Lattice gas on the Cairo pentagonal lattice, with V₁, V₂, W, ε_A and ε_B

The infinite Cairo pentagonal lattice has sites (0,0), (4,4) of type A and (1,−3), (−3,−1), (3,1), (−1,3) of type B, repeated with periods (8,0) and (0,8), with metric R² = x² + y². Each site has an occupation n = 0 or 1, and H = Σ V nᵢnⱼ + Σ W nᵢnⱼnₖ, counting each pair once, with couplings labelled by symmetry class. A particle also costs ε_A on type A and ε_B on type B. W acts on every image of the triangle (5,−1), (0,0), (3,1) (4/3 per site).

class | R² | example | pairs per site
1 | 8 | (5,−1) to (3,1), B–B | 1/3
2 | 10 | (0,0) to (3,1), A–B | 4/3

Bound the least energy per site E₀ at each density θ from 0 to 1, for (V₁, V₂, W, ε_A, ε_B) = (12, 7, 1, 0, 2), (12, 5, 1, 2, 0), (3, 2, 1, 0, 3), (10, 1, 1, 2, 0) and (20, 9, −7, 5, 0).

With spatial averages θ = ⟨n⟩, P = ⟨nᵢnⱼ⟩ and T = ⟨nᵢnⱼnₖ⟩, the energy per site is E = (1/3)V₁P₁ + (4/3)V₂P₂ + (4/3)WT + (1/3)ε_A θ_A + (2/3)ε_B θ_B. An inequality that holds in every state of a small cluster can be averaged over all the cluster's symmetry images. That makes it a linear constraint on these moments in any configuration, periodic or not. Below, a, b, c, … are the values on a cluster's sites, in order, and brackets give the classes of their pairs. Coexisting domains of two structures attain the chord between their points (θ, E). Kanamori's method proves a chord to be E₀ by writing E minus the chord as a sum of nonnegative terms. Overall θ = (θ_A + 2θ_B)/3.

For (12, 7, 1, 0, 2), E = (4/3)θ_B + 4P₁ + (28/3)P₂ + (4/3)T. A search of periodic cells suggests these structures, with moments (θ_A, θ_B, P₁, P₂, T):
I: the empty lattice; (0, 0, 0, 0, 0); θ = 0, E = 0
II: particles on type A and vacancies on type B; (1, 0, 0, 0, 0); θ = 1/3, E = 0
III: particles only at (5,−1), (0,0), (−5,1), (7,3), (1,5), with periods (8,8), (8,−8) (12-site cell); (1/4, 1/2, 0, 0, 0); θ = 5/12, E = 2/3
IV: vacancies only at (5,−1), (0,0), (−5,1), (7,3), (1,5), with periods (8,8), (8,−8) (12-site cell); (3/4, 1/2, 0, 1/4, 0); θ = 7/12, E = 3
V: vacancies on type A and particles on type B; (0, 1, 1, 0, 0); θ = 2/3, E = 16/3
VI: the full lattice; (1, 1, 1, 1, 1); θ = 1, E = 16

Chord I–II is exact, as E = (4/3)θ_B + 4P₁ + (28/3)P₂ + (4/3)T ≥ 0.
On the 5-site cluster a (0,0), b (−1,3), c (1,5), d (4,4), e (3,1) [types ABBAB; bc in class 1; ab, cd, de, ea in 2], one of a ≠ b, b ≠ c, c ≠ d, d ≠ e, e ≠ a must fail. Their failure rates obey 4(1 − θ_A − θ_B + 2P₂) + (1 − 2θ_B + 2P₁) ≥ 1, or L₁ = 2 − 2θ_A − 3θ_B + P₁ + 4P₂ ≥ 0.
Chord II–III is exact, as E − (8θ − 8/3) = (4/3)L₁ + (8/3)P₁ + 4P₂ + (4/3)T ≥ 0.
On (5,−1), (3,1) [types BB; in class 1], L₂ = ⟨(1−a)(1−b)⟩ = 1 − 2θ_B + P₁ ≥ 0.
Chord III–IV is exact, as E − (14θ − 31/6) = (7/3)L₁ + (1/2)L₂ + (7/6)P₁ + (4/3)T ≥ 0.
On (0,0), (3,1) [types AB; in class 2], L₃ = ⟨(1−a)(1−b)⟩ = 1 − θ_A − θ_B + P₂ ≥ 0.
Chord IV–V is exact, as E − (28θ − 40/3) = 4L₂ + (28/3)L₃ + (4/3)T ≥ 0.
On the triangle a (5,−1), b (0,0), c (3,1) [types BAB; ac in 1; bc in 2; abc in T], L₄ = ⟨c(1−a)(1−b)⟩ = θ_B − P₁ − P₂ + T ≥ 0.
Chord V–VI is exact, as E − (32θ − 16) = (16/3)L₂ + (32/3)L₃ + (4/3)L₄ ≥ 0.

So at chemical potential μ the ground state has θ = 1/3 for 0 < μ < 8, θ = 5/12 for 8 < μ < 14, θ = 7/12 for 14 < μ < 28 and θ = 2/3 for 28 < μ < 32. A linear program at fixed θ also bounds E₀, starting from the range that the one-site moments leave each term alone (Fréchet's inequalities). The table gives its bound at the θ of II, III, IV and V as larger clusters are admitted, and the worst gap there, relative to the 3343/1296 by which IV beats a random arrangement with the same θ, which has E = 7231/1296.

θ | 1/3 | 5/12 | 7/12 | 2/3 | gap
each term alone (Fréchet) | 0 | 1/3 | 3 | 16/3 | 13%
plus L on ≤ 3 sites | 0 | 1/3 | 3 | 16/3 | 13%
plus L on ≤ 5 sites | 0 | 2/3 | 3 | 16/3 | 0

For (12, 5, 1, 2, 0), E = (2/3)θ_A + 4P₁ + (20/3)P₂ + (4/3)T. The candidates are:
I: θ = 0, E = 0
VII: particles only where x ≡ 1 mod 4 (6-site cell); (0, 1/2, 0, 0, 0); θ = 1/3, E = 0
III: θ = 5/12, E = 1/6
IV: θ = 7/12, E = 13/6
V: θ = 2/3, E = 4
VI: θ = 1, E = 38/3

Chord I–VII is exact, as E = (2/3)θ_A + 4P₁ + (20/3)P₂ + (4/3)T ≥ 0.
Chord VII–III is exact, as E − (2θ − 2/3) = (2/3)L₂ + (10/3)P₁ + (20/3)P₂ + (4/3)T ≥ 0.
Chord III–IV is exact, as E − (12θ − 29/6) = (5/3)L₁ + (3/2)L₂ + (5/6)P₁ + (4/3)T ≥ 0.
Chord IV–V is exact, as E − (22θ − 32/3) = 4L₂ + (20/3)L₃ + (4/3)T ≥ 0.
Chord V–VI is exact, as E − (26θ − 40/3) = (16/3)L₂ + 8L₃ + (4/3)L₄ ≥ 0.
So θ = 1/3 for 0 < μ < 2, θ = 5/12 for 2 < μ < 12, θ = 7/12 for 12 < μ < 22 and θ = 2/3 for 22 < μ < 26.

For (3, 2, 1, 0, 3), E = 2θ_B + P₁ + (8/3)P₂ + (4/3)T. The candidates are:
I: θ = 0, E = 0
II: θ = 1/3, E = 0
IV: θ = 7/12, E = 5/3
VIII: vacancies only where x ≡ 1 mod 4 (6-site cell); (1, 1/2, 0, 1/2, 0); θ = 2/3, E = 7/3
VI: θ = 1, E = 7

Chord I–II is exact, as E = 2θ_B + P₁ + (8/3)P₂ + (4/3)T ≥ 0.
Chord II–IV is exact, as E − ((20/3)θ − 20/9) = (2/9)L₁ + (16/9)L₃ + (7/9)P₁ + (4/3)T ≥ 0.
Chord IV–VIII is exact, as E − (8θ − 3) = (1/3)L₂ + (8/3)L₃ + (2/3)P₁ + (4/3)T ≥ 0.
Chord VIII–VI is exact, as E − (14θ − 7) = (7/3)L₂ + 4L₃ + (4/3)L₄ + (2/3)(1 − θ_A) ≥ 0.
So θ = 1/3 for 0 < μ < 20/3, θ = 7/12 for 20/3 < μ < 8 and θ = 2/3 for 8 < μ < 14.

For (10, 1, 1, 2, 0), E = (2/3)θ_A + (10/3)P₁ + (4/3)P₂ + (4/3)T. The candidates are:
I: θ = 0, E = 0
VII: θ = 1/3, E = 0
III: θ = 5/12, E = 1/6
IV: θ = 7/12, E = 5/6
VIII: θ = 2/3, E = 4/3
VI: θ = 1, E = 20/3

Chord I–VII is exact, as E = (2/3)θ_A + (10/3)P₁ + (4/3)P₂ + (4/3)T ≥ 0.
Chord VII–III is exact, as E − (2θ − 2/3) = (2/3)L₂ + (8/3)P₁ + (4/3)P₂ + (4/3)T ≥ 0.
Chord III–IV is exact, as E − (4θ − 3/2) = (1/3)L₁ + (5/6)L₂ + (13/6)P₁ + (4/3)T ≥ 0.
Chord IV–VIII is exact, as E − (6θ − 8/3) = (4/3)L₂ + (4/3)L₃ + 2P₁ + (4/3)T ≥ 0.
Chord VIII–VI is exact, as E − (16θ − 28/3) = (14/3)L₂ + (8/3)L₃ + (4/3)L₄ + 2(1 − θ_A) ≥ 0.
So θ = 1/3 for 0 < μ < 2, θ = 5/12 for 2 < μ < 4, θ = 7/12 for 4 < μ < 6 and θ = 2/3 for 6 < μ < 16.

For (20, 9, −7, 5, 0), E = (5/3)θ_A + (20/3)P₁ + 12P₂ − (28/3)T. The candidates are:
I: θ = 0, E = 0
VII: θ = 1/3, E = 0
III: θ = 5/12, E = 5/12
IX: vacancies only where x − y ≡ 0, 6, 10 mod 16 (12-site cell); (1/2, 3/4, 1/2, 1/4, 1/4); θ = 2/3, E = 29/6
VI: θ = 1, E = 11

On (5,−1), (0,0), (3,1) [types BAB; bc in class 2; abc in T], L₅ = ⟨bc(1−a)⟩ = P₂ − T ≥ 0.
Chord I–VII is exact, as E = (28/3)L₅ + (5/3)θ_A + (20/3)P₁ + (8/3)P₂ ≥ 0.
Chord VII–III is exact, as E − (5θ − 5/3) = (5/3)L₂ + (28/3)L₅ + 5P₁ + (8/3)P₂ ≥ 0.
On a (5,−1), b (0,0), c (8,0), d (3,1), e (4,4) [types BAABA], add these lines, whose means follow the arrows:
  −(b + e) → −2θ_A
  −a − 2d → −3θ_B
  ad → P₁
  2de + ac + bd → 4P₂
  be − ce → 0, in a further class 5, with R² = 32
  −ade → −T
Over 2⁵ states the least sum is −2, so L₆ = 2 − 2θ_A − 3θ_B + P₁ + 4P₂ − T ≥ 0.
On the sites of L₆, add:
  −(b + e) → −2θ_A
  −a − 2d → −3θ_B
  2ad → 2P₁
  2de + ac + bd → 4P₂
  be − ce → 0, in class 5
  −abd − 2ade → −3T
Over 2⁵ states the least sum is −2, so L₇ = 2 − 2θ_A − 3θ_B + 2P₁ + 4P₂ − 3T ≥ 0.
Chord III–IX is exact, as E − ((53/3)θ − 125/18) = (49/18)L₂ + (32/9)L₅ + (5/18)L₆ + (11/6)L₇ ≥ 0.
Chord IX–VI is exact, as E − ((37/2)θ − 15/2) = 3L₂ + (5/6)L₃ + (23/6)L₅ + (11/6)L₇ ≥ 0.
So θ = 1/3 for 0 < μ < 5, θ = 5/12 for 5 < μ < 53/3 and θ = 2/3 for 53/3 < μ < 37/2. At θ = 5/12 the linear program's bound, with Fréchet's inequalities always kept, drops from 5/12 to 5/132 without L₅. No other single L matters there.

The searches whose results were kept took 0.03 s, with candidate clusters and inequalities already listed.